Proving Temple's hypothesis for ¹A₁′, ³E′ and ¹E′ in Li₃He⁹⁺ (centred triangle, R = 1 bohr)

Two electrons move in the continuum around fixed nuclei: Li(1), Li(2) and Li(3) form an equilateral triangle, at a distance R from He at its centre, where R = 1. In atomic units Ĥ = h₁ + h₂ + 1/r₁₂, with h = −∇²/2 − 2/r_He − 3/r_Li(1) − 3/r_Li(2) − 3/r_Li(3). Energies omit the nuclear repulsion, 3·6/1 + 3·9/1.7321 ≈ 33.588. The point group is D3h, with He at (0, 0, 0), Li(1) at (1.00, 0, 0), Li(2) at (−0.50, 0.87, 0) and Li(3) at (−0.50, −0.87, 0). In each of the sectors ¹A₁′ (totally symmetric), ³E′ (transforming like x) and ¹E′, the levels are E₀ ≤ E₁ ≤ …, with each multiplet counted once. How much repulsion must a bound on E₁ keep for Temple's inequality to bound E₀?

Bounds are rounded outwards (lower ones and ρ down, upper ones up). Gaps and widths come from the printed numbers, and the gaps are rounded up.

For a normalized ψ of K symmetrized correlated Gaussians, λ = ⟨Ĥ⟩ is an upper bound and r = (Ĥ − λ)ψ is the residual. If λ < ρ ≤ E₁, then (Ĥ − E₀)(Ĥ − ρ) ≥ 0, which gives Temple's E₀ ≥ λ − ‖r‖²/(ρ − λ). Even with half its kinetic energy, h is certified to stay above −17.7. So with T the electrons' kinetic energy and any s > 0, Ĥ + c ≥ (T + s)/2 for c = 35.4 + s/2. Dividing the product by Ĥ + c discounts the residual's short wavelengths, and gives the weighted bound E₀ ≥ λ − μ(ρ + c)/(ρ − λ) for a certified μ ≥ 2⟨r|(T + s)⁻¹|r⟩. Both norms are rounded up far enough to cover the rounding of λ.

The states of h below −2.78 are counted by the eigenvalues above 1 of its Birman–Schwinger kernel. Expanding that in 2024 Sturmians, with a bound on the rest, shows that eigenvalue number 29 is at most 0.981, so there are only 28: 6×a₁′ + 6×e′ + 3×a₂″ + 3×e″ + a₂′. Gaussian orbitals |i⟩ approximate those, and a₂′ + 2×e′ + a₁′ + e″ more, marked °, allow for correlation. Bounds on their residuals prove h ≥ Σ eᵢ|i⟩⟨i| − 2.78(1 − P), where P projects on all 36. These are the main ones used below, with their radius about the centre of charge, their mean inverse distance from each kind of centre (which shows where they sit) and their e:

orbital | √⟨r²⟩ | ⟨1/r_He⟩ | ⟨1/r_Li(1)⟩ | e
1a₁′ | 0.800 | 1.92 | 1.18 | −11.327
1e′ | 1.06 | 1.07 | 1.45 | −9.874
2a₁′ | 1.03 | 1.85 | 1.27 | −7.948
2e′ | 1.2 | 0.98 | 0.89 | −6.076
3a₁′ | 1.5 | 0.83 | 0.73 | −5.234
3e′ | 1.8 | 0.74 | 0.68 | −4.621
6e′ | 2.8 | 0.52 | 0.47 | −2.857
7e′° | 2.0 | 0.92 | 0.87 | −1.841

Without repulsion a configuration has its bare energy, the sum of its e. A state with an electron outside P is only known to lie above −11.327 − 2.78 = −14.107, a ceiling on every bound from these orbitals. Bazley's projection restores part of the repulsion: by Cauchy–Schwarz, 1/r₁₂ is at least the operator that is (Q r₁₂ Q)⁻¹ on a set Q of configurations and 0 elsewhere, so that replacement lowers every level. A bound is set either by an eigenvalue of the matrix inside Q or by something left outside. Q starts from the lowest two configurations. Each later step adds the lowest one outside if that holds the bound down, and otherwise the one that gains most at that step. The first few give a certificate: with their bare energies D on a diagonal and a rounded matrix M ≥ Q r₁₂ Q, completing squares in D + M⁻¹ − x leaves as many negative ones as there are eigenvalues below x. That is done with the exact M⁻¹ and shown rounded, without terms under 0.0005, and rounding M and x can leave it a little below the table's row for the same configurations. The conclusions use each table's last row, and not these short certificates. Each table also shows how far below λ the two bounds on E₀ fall with that ρ, rounded up.

¹A₁′ has 7·8/2 (a₁′⊗a₁′) + 8·9/2 (e′⊗e′) + 3·4/2 (a₂″⊗a₂″) + 4·5/2 (e″⊗e″) + 2·3/2 (a₂′⊗a₂′) = 83 configurations. With K = 128 (61 s), λ = −21.479796, ‖r‖² = 0.617, s = 5, c = 37.9 and μ = 2.62×10⁻⁵.

added to Q | its bare energy | ρ set by | ρ | ρ − λ | Temple gap | weighted gap
nothing |  | (1e′)² | −19.748 | 1.731796 | 0.357 | 0.000275
(1a₁′)² | −11.327 − 11.327 = −22.654 | (1e′)² | −19.748 | 1.731796 | 0.357 | 0.000275
(1e′)² | −9.874 − 9.874 = −19.748 | 1a₁′ 2a₁′ | −19.275 | 2.204796 | 0.280 | 0.000222
1a₁′ 2a₁′ | −11.327 − 7.948 = −19.275 | Q's matrix | −18.767 | 2.712796 | 0.228 | 0.000185
(2a₁′)² | −7.948 − 7.948 = −15.896 | Q's matrix | −18.710 | 2.769796 | 0.223 | 0.000182
1e′ 3e′ | −9.874 − 4.621 = −14.495 | Q's matrix | −18.692 | 2.787796 | 0.222 | 0.000181
(2e′)² | −6.076 − 6.076 = −12.152 | Q's matrix | −18.684 | 2.795796 | 0.221 | 0.000181
all 83 |  | Q's matrix | −18.613 | 2.866796 | 0.216 | 0.000177

Dropping the repulsion already gives ρ > λ. For the first three, with x = −18.768:

rows of M | rows of M⁻¹, to four decimals | diagonal of D + M⁻¹ − x
1.033  −0.297  0.277 | 1.0873  0.2384  −0.1893 | −2.7987
−0.297  1.057  −0.375 | 0.2384  1.1260  0.3183 | 0.1460
0.277  −0.375  1.119 | −0.1893  0.3183  1.0472 | 0.5402

The quadratic form is about −2.799(v₁ − 0.085v₂ + 0.068v₃)² + 0.553(v₃ + 0.547v₂)² + 0.0011v₂². Outside Q nothing is below 1a₁′ 3a₁′ at −16.561, so E₁ ≥ −18.768, against the table's −18.767.

³E′ has 7·8 (a₁′⊗e′) + 8·7/2 (e′⊗e′) + 8·2 (e′⊗a₂′) + 3·4 (a₂″⊗e″) + 4·3/2 (e″⊗e″) = 118 configurations. With K = 128 (61 s), λ = −20.430452, ‖r‖² = 0.899, s = 10, c = 40.4 and μ = 4.91×10⁻⁵.

added to Q | its bare energy | ρ set by | ρ | ρ − λ | Temple gap | weighted gap
nothing |  | 1e′ 2a₁′ | −17.822 | 2.608452 | 0.345 | 0.000425
1a₁′ 1e′ | −11.327 − 9.874 = −21.201 | 1e′ 2a₁′ | −17.822 | 2.608452 | 0.345 | 0.000425
1e′ 2a₁′ | −9.874 − 7.948 = −17.822 | 1a₁′ 2e′ | −17.403 | 3.027452 | 0.297 | 0.000373
1a₁′ 2e′ | −11.327 − 6.076 = −17.403 | Q's matrix | −17.125 | 3.305452 | 0.272 | 0.000346
2a₁′ 3e′ | −7.948 − 4.621 = −12.569 | Q's matrix | −17.107 | 3.323452 | 0.271 | 0.000345
2a₁′ 6e′ | −7.948 − 2.857 = −10.805 | Q's matrix | −17.103 | 3.327452 | 0.271 | 0.000344
2a₁′ 7e′° | −7.948 − 1.841 = −9.789 | Q's matrix | −17.098 | 3.332452 | 0.270 | 0.000344
all 118 |  | Q's matrix | −17.060 | 3.370452 | 0.267 | 0.000341

Dropping the repulsion already gives ρ > λ. For the first three, with x = −17.126:

rows of M | rows of M⁻¹, to four decimals | diagonal of D + M⁻¹ − x
1.438  −0.325  0.004 | 0.7307  0.1561  0.0027 | −3.3443
−0.325  1.522  −0.043 | 0.1561  0.6910  0.0208 | −0.0050
0.004  −0.043  1.396 | 0.0027  0.0208  0.7170 | 0.4400

The quadratic form is about −3.344(v₁ − 0.047v₂ − 0.001v₃)² + 0.440(v₃ + 0.048v₂)² + 0.0012v₂². Outside Q nothing is below 1e′ 2e′ at −15.950, so E₁ ≥ −17.126, against the table's −17.125.

¹E′ has 7·8 (a₁′⊗e′) + 8·9/2 (e′⊗e′) + 8·2 (e′⊗a₂′) + 3·4 (a₂″⊗e″) + 4·5/2 (e″⊗e″) = 130 configurations. With K = 128 (65 s), λ = −20.05136, ‖r‖² = 1.14, s = 5, c = 37.9 and μ = 8.35×10⁻⁵.

added to Q | its bare energy | ρ set by | ρ | ρ − λ | Temple gap | weighted gap
nothing |  | (1e′)² | −19.748 | 0.30336 | 3.76 | 0.00500
1a₁′ 1e′ | −11.327 − 9.874 = −21.201 | (1e′)² | −19.748 | 0.30336 | 3.76 | 0.00500
(1e′)² | −9.874 − 9.874 = −19.748 | Q's matrix | −18.878 | 1.17336 | 0.972 | 0.00136
1e′ 2a₁′ | −9.874 − 7.948 = −17.822 | Q's matrix | −18.833 | 1.21836 | 0.936 | 0.00131
1e′ 3e′ | −9.874 − 4.621 = −14.495 | Q's matrix | −18.819 | 1.23236 | 0.926 | 0.00130
2a₁′ 2e′ | −7.948 − 6.076 = −14.024 | Q's matrix | −18.809 | 1.24236 | 0.918 | 0.00129
1a₁′ 2e′ | −11.327 − 6.076 = −17.403 | Q's matrix | −18.803 | 1.24836 | 0.914 | 0.00128
all 130 |  | Q's matrix | −18.748 | 1.30336 | 0.875 | 0.00123

Dropping the repulsion already gives ρ > λ. For the first three, with x = −18.835:

rows of M | rows of M⁻¹, to four decimals | diagonal of D + M⁻¹ − x
1.018  −0.355  −0.050 | 1.1003  0.3191  0.1372 | −1.2657
−0.355  1.365  −0.328 | 0.3191  0.8784  0.2612 | −0.0346
−0.050  −0.328  1.164 | 0.1372  0.2612  0.9386 | 1.9516

The quadratic form is about 1.952(v₃ + 0.070v₁ + 0.134v₂)² − 1.275(v₁ − 0.236v₂)² + 0.0013v₂². Outside Q nothing is below 1a₁′ 2e′ at −17.403, so E₁ ≥ −18.835, against the table's −18.833.

Below, E₀ is enclosed by λ and the smallest gap. Separate Ritz calculations bound E₁ from above. The width of E₀'s enclosure is given relative to the ionization energy (the ion's ground energy, from a separate trial function, less this level's upper bound: −11.324 + 21.479 = 10.155 for ¹A₁′, −11.324 + 20.430 = 9.106 for ³E′, −11.324 + 20.051 = 8.727 for ¹E′).

sector | leading configurations of E₀ → E₁ (uncertified) | E₀ | width | E₁ | E₁ − E₀
¹A₁′ | (1a₁′)² (97%) → (1e′)² (68%) | [−21.479973, −21.479796] | 0.0017% | [−18.613, −18.514] | [2.866, 2.966]
³E′ | 1a₁′ 1e′ (over 99%) → 1e′ 2a₁′ (99%) | [−20.430793, −20.430452] | 0.0037% | [−17.06, −17.026] | [3.370, 3.405]
¹E′ | 1a₁′ 1e′ (89%) → (1e′)² (85%) | [−20.05259, −20.05136] | 0.014% | [−18.748, −18.641] | [1.303, 1.412]

The second Ritz value of ψ's Gaussians, −18.506 in ¹A₁′ and −17.006 in ³E′, is above E₁ and would be a false ρ. The lowest triplet is ³E′, as the same methods give ³A₂′ ≥ −19.114, ³A₁′ ≥ −18.414, ³A₂″ ≥ −17.271 and at least −15.894 in every other sector.